Bosons at fillings 1, 2 and 20 of the lowest Landau level, above a metal gate and a contact force

Spinless bosons on the infinite plane are confined to the lowest Landau level, with ν particles per flux quantum. Lengths are in magnetic lengths. A metal plane at distance 1 gives each charge an opposite image. The pair potential is v(r) = 2 × (1/r − 1/√(r² + 4)), with transform v̂(k) = 2 × 2π(1 − exp(−2k))/k. A contact force adds the pseudopotential V₀ = 1. We bound ε, the least interaction energy per particle less the uniform mean field, in this projected model.

Bounds are rounded outwards: lower ones and their terms down, and upper ones (the trial states' energies) up. Gaps and percentages come from the printed numbers.

The guiding centres Rⱼ have a structure factor s = ⟨|Σⱼ exp(ik·Rⱼ)|²⟩/N ≥ 0, averaged over angles and without the mean density's peak. Write x = k² and [f] = ∫s f exp(−x/2) dx. A particle has on average aₘ = 2ν − 2(−1)ᵐ + [Lₘ] ≥ 0 partners of relative angular momentum m, with Laguerre's Lₘ(x). The statistics make aₘ = 0 for odd m. With U = 1 + v̂/(4π), ε = ε₀ + [U]/2, where ε₀ = −½∫U exp(−x/2) dx = −1.832, rounded down. Since s ≥ 0, any W ≤ U has [W] ≤ [U]. A certificate is a W whose moment the constraints bound from below. Interval arithmetic proves each inequality for all x > 0.

ν = 1.
W = −0.248L₁ + 0.034L₃ = −0.214 + 0.146x + 0.102x²/2 − 0.034x³/6 ≤ U

x | 0.5 | 1 | 2 | 4 | 7.4 | 10 | 15
U | 2.070 | 1.865 | 1.665 | 1.491 | 1.366 | 1.316 | 1.258
W | −0.129 | −0.023 | 0.237 | 0.823 | 1.363 | 0.679 | −5.674

So [W] = 0.428 + 0.428ν, and ε ≥ −1.832 + 0.428 = −1.404.

ν = 2. Use the same certificate.

So [W] = 0.428 + 0.428ν, and ε ≥ −1.832 + 0.642 = −1.190.

ν = 20. Use the same certificate.

So [W] = 0.428 + 0.428ν, and ε ≥ −1.832 + 4.494 = 2.662.

From above, a condensate with one vortex in each cell of area 2π has ε = νΣU(G²) exp(−G²/2), over nonzero reciprocal vectors. The triangular lattice's first shells, of six each, have G² = 4π/√3 times 1, 3 and 4, where U = 1.370, 1.214 and 1.186. The table sums all shells, unrounded.

State | ν = 1 | ν = 2 | ν = 20
triangular vortex lattice | 0.22 | 0.44 | 4.38
square vortex lattice | 0.26 | 0.51 | 5.02

Optimized lower bounds follow, first from the pair constraints up to a given m, and last with one group of them left out.

Constraints | ν = 1 | ν = 2 | ν = 20 | Time
s ≥ 0 alone | −1.84 | −1.84 | −1.84 | –
m ≤ 1 | −1.84 | −1.84 | −1.84 | 0.02 s
m ≤ 3 | −1.41 | −1.19 | 2.67 | 0.04 s
m ≤ 5 | −1.35 | −1.14 | 2.78 | 0.07 s
m ≤ 7 | −1.35 | −1.14 | 2.78 | 0.09 s
m ≤ 11 | −1.34 | −1.13 | 2.80 | 0.09 s
m ≤ 15 | −1.34 | −1.13 | 2.80 | 0.2 s
m ≤ 19 | −1.34 | −1.13 | 2.80 | 0.2 s
m ≤ 19 without the statistics' zeros | −1.84 | −1.84 | −1.84 | –
m ≤ 19 without aₘ ≥ 0 | −1.40 | −1.18 | 2.75 | –

With gaps relative to |ε₀|:
At ν = 1, −1.34 ≤ ε ≤ 0.22 (85%).
At ν = 2, −1.13 ≤ ε ≤ 0.44 (86%).
At ν = 20, 2.80 ≤ ε ≤ 4.38 (86%).

The first amplitudes at the relaxations' optima are uncertified, and 0 means under 0.0005.

m | 0 | 2 | 4 | 6
pseudopotential Vₘ | 2.01 | 0.130 | 0.0548 | 0.0314
ν = 1: aₘ with pair constraints | 0.72 | 7.38 | 0 | 4.36
in the best trial state | 2.32 | 6.13 | 0 | 8.57
ν = 2: aₘ with pair constraints | 3.03 | 13.55 | 0 | 12.36
in the best trial state | 4.64 | 12.26 | 0 | 17.14
ν = 20: aₘ with pair constraints | 44.77 | 123.97 | 0 | 165.88
in the best trial state | 46.38 | 122.63 | 0 | 171.42